First stop band for sound in a laminate of six layers

Longitudinal waves cross an infinite laminate of period 1, obeying −(p u′)′ = λ w u with λ = (2πν)². Its layers have thicknesses d = 0.4, 0.1, 0.05, 0.1, 0.2 and 0.15, moduli p = 5, 1, 20, 1, 20 and 10, and densities w = 1.5, 8, 1, 12, 3 and 3. Bound the frequencies ν₁ and ν₂ at the edges of the first gap.

Bounds are rounded outwards (lower ones down, upper ones up). Percentages come from the printed numbers, and those after “at least” are rounded down.

The edges are the two lowest antiperiodic eigenvalues λⱼ = 1/xⱼ, and by Hadamard's theorem the period's transfer matrix has (2 + tr T)/4 = Π(1 − λxⱼ). A layer with r = d/p, m = wd and φ² = λrm multiplies (u, pu′) by [[cos φ, r sin φ/φ], [−λm sin φ/φ, cos φ]]. The running product T is a power series with exact rational coefficients, shown here cut short and rounded:

through layer | r | m | T₁₁ | T₁₂ | T₂₁ | T₂₂
1 | 0.08 | 0.6 | 1 − 0.024λ + 0.000096λ² | 0.08 − 0.00064λ | −0.6λ + 0.0048λ² | 1 − 0.024λ + 0.000096λ²
2 | 0.1 | 0.8 | 1 − 0.124λ + 0.0026027λ² | 0.18 − 0.0075733λ | −1.4λ + 0.058667λ² | 1 − 0.128λ + 0.002688λ²
3 | 0.0025 | 0.05 | 1 − 0.12756λ + 0.0027572λ² | 0.1825 − 0.0079046λ | −1.45λ + 0.064955λ² | 1 − 0.13706λ + 0.0030749λ²
4 | 0.1 | 1.2 | 1 − 0.33256λ + 0.020406λ² | 0.2825 − 0.034561λ | −2.65λ + 0.32903λ² | 1 − 0.41606λ + 0.025764λ²
5 | 0.01 | 0.6 | 1 − 0.36206λ + 0.024722λ² | 0.2925 − 0.039579λ | −3.25λ + 0.53712λ² | 1 − 0.58856λ + 0.047920λ²
6 | 0.015 | 0.45 | 1 − 0.41419λ + 0.034058λ² | 0.3075 − 0.049412λ | −3.7λ + 0.71152λ² | 1 − 0.72356λ + 0.067867λ²

The full, unrounded product has
(2 + tr T)/4 ≈ 1 − 0.2844375 λ + 0.02548118 λ² − 0.0008981236 λ³ + 1.681415×10⁻⁵ λ⁴ − 1.950633×10⁻⁷ λ⁵ + …

The xⱼ are the Green's operator's eigenvalues, all positive, and Newton's identities give its traces sₙ = Σ xⱼⁿ:
s₁ = Σr Σm/4 = 0.3075×3.7/4 = 0.2844375
s₂ ≈ 0.2844375 s₁ − 0.02548118 × 2 ≈ 0.02994233
s₃ ≈ 0.2844375 s₂ − 0.02548118 s₁ + 0.0008981236 × 3 ≈ 0.003963289
s₄ ≈ 0.2844375 s₃ − 0.02548118 s₂ + 0.0008981236 s₁ − 1.681415×10⁻⁵ × 4 ≈ 0.0005525455
s₅ ≈ 0.2844375 s₄ − 0.02548118 s₃ + 0.0008981236 s₂ − 1.681415×10⁻⁵ s₁ + 1.950633×10⁻⁷ × 5 ≈ 7.926004×10⁻⁵

Since x₁ ≤ s₁, ν₁ ≥ 0.298 (Lyapunov, Krein). The ratio sₙ/sₙ₋₁ bounds x₁ from below, being a weighted mean of the xⱼ. Likewise the roots of (s₃ − xs₂)(s₅ − xs₄) = (s₄ − xs₃)² are Ritz values, and bound x₁ and x₂ from below. From these s₂ to s₅, x² − 0.219077x + 0.0105443 ≈ 0, so x₁ ≥ 0.14767 and x₂ ≥ 0.0714. Each leaves less of s₅ for the other: x₁⁵ + x₂⁵ ≤ s₅, with x₂ ≤ x₁, gives x₁ ≤ 0.15058 and x₂ ≤ 0.0981. The exact traces confirm all four. Without rounding, in terms of ν = 1/(2π√x), and ending at other traces, against a true gap of about 0.13435 (uncertified, from the roots of 2 + tr T):

last trace | ν₁ | ν₂ | share of the gap proved
1 | ≥ 0.298 | ≥ 0.422 | none
2 | [0.382, 0.491] | ≥ 0.454 | none
3 | [0.400, 0.438] | ≥ 0.463 | 18.6%
4 | [0.406, 0.424] | [0.476, 0.993] | 38.7%
5 | [0.4101, 0.4142] | [0.508, 0.596] | 69.8%
6 | [0.41138, 0.41182] | [0.536, 0.553] | 92.4%
7 | [0.411530, 0.411568] | [0.5443, 0.5469] | 98.8%
8 | [0.4115434, 0.4115468] | [0.54564, 0.54605] | 99.8%
9 | [0.4115445, 0.4115449] | [0.545855, 0.545919] | 99.97%

Nine traces take 10 ms and forbid 0.4115449 < ν < 0.545855, a band 28% as wide as its central frequency. By their upper bounds, the two edges supply at least 52% and 29% of s₁, and 84% and 15% of s₃. The travel time is Σ√(rm) ≈ 0.219 + 0.283 + 0.0112 + 0.346 + 0.0775 + 0.0822, so Bragg's condition gives ν ≈ 0.491, inside the gap.